Confining the equilibrium size of ¹A₁ in two electrons on charges 3/2, 1/3, 1/3, 1/3 and 1/3 (trigonal bipyramid)

Two electrons move in the continuum around fixed point charges: X(1) and X(2) are the poles of a trigonal bipyramid with every edge R, and X(3), X(4) and X(5) go round its equator. In atomic units Ĥ = h₁ + h₂ + 1/r₁₂ + C/R, with h = −∇²/2 − (3/2)/r_X(1) − (1/3)/r_X(2) − (1/3)/r_X(3) − (1/3)/r_X(4) − (1/3)/r_X(5). Here C/R is the centres' exact repulsion, so C is 6·(1/9)/1 + 3·(1/2)/1 + (1/2)/1.633 ≈ 2.473. The point group is C3v, with X(1) at (0, 0, 0.48)R, X(2) at (0, 0, −1.15)R and X(3) at (0.58, 0, −0.34)R and the others placed by symmetry. E(R) is the lowest level in ¹A₁ (totally symmetric). Where is its minimum, with the shape held fixed?

Bounds are rounded outwards (lower ones down, upper ones up), C is rounded down in the bound for small R, and each chord's constant term comes from its rounded slope. Gaps and the percentage come from the printed numbers, and the gaps are rounded up.

At each size, h is replaced by certified lower bounds on its levels, and 1/r₁₂ by the smaller (Q r₁₂ Q)⁻¹ on a set Q of orbital pairs. That is Bazley's lower bound on E, and it also gives a ρ below the next level. A normalized ψ of K correlated Gaussians gives the upper bound λ, with residual r = (Ĥ − λ)ψ. For a shift c that makes Ĥ + c positive, (Ĥ − E)(Ĥ − ρ)/(Ĥ + c) ≥ 0. This weighted form of Temple's inequality puts E within the gap μ(ρ + c)/(ρ − λ) of λ, for a certified μ ≥ ⟨r|(Ĥ + c)⁻¹|r⟩, rounded up far enough to cover the rounding of λ. An uncertified scan with a small basis locates the well and guides the choice of sizes. At R = 2.3, where ρ = −1.087 and c = 5.925:

K | λ | weighted gap
8 | −1.471 | 0.0132·4.838/0.384 ≤ 0.167
16 | −1.4768 | 0.00250·4.838/0.3898 ≤ 0.0311
32 | −1.47786 | 0.000401·4.838/0.39086 ≤ 0.00497
64 | −1.478024 | 4.11×10⁻⁵·4.838/0.391024 ≤ 0.000509
128 | −1.4780390 | 5.31×10⁻⁶·4.838/0.3910390 ≤ 0.0000657

The well's lowest upper bound is U = −1.4780390, at R = 2.3. Other sizes, each with its own c, can do with fewer Gaussians where they lie well above that:

R | Bazley | ρ | K | λ | weighted gap | best lower bound L | seconds
0.6 | −0.4193 | 0.867 | 8 | −0.3692 | 0.0160·6.546/1.2362 ≤ 0.0848 | −0.4193 | 6.4
1.3 | −1.4201 | −0.663 | 32 | −1.38512 | 0.000434·5.035/0.72212 ≤ 0.00303 | −1.38815 | 9.6
1.75 | −1.4940 | −0.924 | 64 | −1.463326 | 4.53×10⁻⁵·4.863/0.539326 ≤ 0.000409 | −1.463735 | 19
1.99 | −1.5048 | −1.008 | 128 | −1.4745979 | 4.56×10⁻⁶·4.95/0.4665979 ≤ 0.0000484 | −1.4746463 | 53
2.12 | −1.5137 | −1.047 | 128 | −1.4770535 | 4.90×10⁻⁶·4.787/0.4300535 ≤ 0.0000546 | −1.4771081 | 54
2.19 | −1.5145 | −1.063 | 128 | −1.4777050 | 5.10×10⁻⁶·4.808/0.4147050 ≤ 0.0000592 | −1.4777642 | 62
2.23 | −1.5149 | −1.073 | 128 | −1.4779131 | 4.97×10⁻⁶·4.819/0.4049131 ≤ 0.0000592 | −1.4779723 | 60
2.3 | −1.5148 | −1.087 | 128 | −1.4780390 | 5.31×10⁻⁶·4.838/0.3910390 ≤ 0.0000657 | −1.4781047 | 52
2.37 | −1.5149 | −1.100 | 128 | −1.4779150 | 4.69×10⁻⁶·4.857/0.3779150 ≤ 0.0000603 | −1.4779753 | 52
2.41 | −1.5146 | −1.107 | 128 | −1.4777524 | 3.84×10⁻⁶·4.867/0.3707524 ≤ 0.0000505 | −1.4778029 | 55
2.48 | −1.5146 | −1.119 | 128 | −1.4773361 | 4.83×10⁻⁶·4.884/0.3583361 ≤ 0.0000659 | −1.4774020 | 55
2.6 | −1.5111 | −1.134 | 128 | −1.4763291 | 3.46×10⁻⁶·4.915/0.3423291 ≤ 0.0000497 | −1.4763788 | 63
2.8 | −1.5096 | −1.160 | 128 | −1.4741582 | 3.21×10⁻⁶·4.757/0.3141582 ≤ 0.0000487 | −1.4742069 | 57
3.1 | −1.5078 | −1.189 | 64 | −1.470534 | 2.93×10⁻⁵·4.814/0.281534 ≤ 0.000502 | −1.471036 | 19
3.6 | −1.5052 | −1.220 | 64 | −1.465183 | 2.25×10⁻⁵·4.894/0.245183 ≤ 0.000450 | −1.465633 | 19
4.3 | −1.5029 | −1.241 | 64 | −1.460357 | 1.61×10⁻⁵·4.984/0.219357 ≤ 0.000366 | −1.460723 | 19
5.2 | −1.5023 | −1.250 | 64 | −1.457754 | 9.47×10⁻⁶·5.075/0.207754 ≤ 0.000232 | −1.457986 | 20
6.4 | −1.5026 | −1.249 | 32 | −1.45721 | 6.75×10⁻⁵·5.165/0.20821 ≤ 0.00168 | −1.45889 | 10
7.9 | −1.5043 | −1.241 | 32 | −1.45792 | 4.27×10⁻⁵·5.246/0.21692 ≤ 0.00104 | −1.45896 | 9.3
9.5 | −1.5065 | −1.284 | 32 | −1.458853 | 3.22×10⁻⁵·5.256/0.174853 ≤ 0.000968 | −1.459821 | 15

Scaling lengths by R turns R²Ĥ into a kinetic energy plus R times a fixed potential, so R²E is concave and lies above its chords. Between sizes a and b, R²(E − U) is therefore at least its own chord less |U|(R − a)(b − R). Give each size with L > U the reach w = R√((L − U)/|U|), rounded down. By Cauchy–Schwarz, E stays above U between two sizes whose reaches add up to more than the step between them:

R | L − U | w | w + next w, against the step
0.6 | 1.0587390 | 0.507 | 0.827 > 0.7
1.3 | 0.0898890 | 0.32 | 0.492 > 0.45
1.75 | 0.0143040 | 0.172 | 0.2673 > 0.24
1.99 | 0.0033927 | 0.0953 | 0.1485 > 0.13
2.12 | 0.0009309 | 0.0532 | 0.083 > 0.07
2.19 | 0.0002748 | 0.0298 | 0.0447 > 0.04
2.23 | 0.0000667 | 0.0149 | —
2.3 | −0.0000657 | no reach | —
2.37 | 0.0000637 | 0.0155 | 0.0459 > 0.04
2.41 | 0.0002361 | 0.0304 | 0.0818 > 0.07
2.48 | 0.0006370 | 0.0514 | 0.1385 > 0.12
2.6 | 0.0016602 | 0.0871 | 0.2291 > 0.2
2.8 | 0.0038321 | 0.142 | 0.355 > 0.3
3.1 | 0.0070030 | 0.213 | 0.542 > 0.5
3.6 | 0.0124060 | 0.329 | 0.794 > 0.7
4.3 | 0.0173160 | 0.465 | 1.07 > 0.9
5.2 | 0.0200530 | 0.605 | 1.333 > 1.2
6.4 | 0.0191490 | 0.728 | 1.625 > 1.5
7.9 | 0.0190790 | 0.897 | 1.947 > 1.6
9.5 | 0.0182180 | 1.05 | —

For small R, uniting the centres and dropping the electrons' repulsion (1s², charge 17/6) gives E ≥ −289/36 + 2.4728/R, which is at least 0.21 up to R = 0.3. Its reach there is 0.32, and 0.827 > 0.3 joins it to R = 0.6. Over R ≤ 9.5, then, E is lowest between R = 2.23 and 2.37 (±3.0%), which proves a local minimum. The chords there, rounded down to R²E ≥ 7.6028325 − 6.7052202R and 8.0332674 − 6.8923658R, keep E above −1.478396 and −1.478375, so that minimum is in [−1.478396, −1.4780390]. E is at least −1.457986 at R = 5.2 and down to −1.458853 or less at 9.5, so a barrier separates the well from the latter size. Scaling a trial function of kinetic energy T from its own size a gives E(R) ≤ T(a/R)² + (λ − T)(a/R). That is weakest between R = 6.4 and 7.9, where T = 1.4586 and 1.4626, and keeps E below −1.441 all the way. So the barrier is between 0.0200530 and 0.037396 high. Bazley's bounds alone do not exceed U on both sides, at these sizes.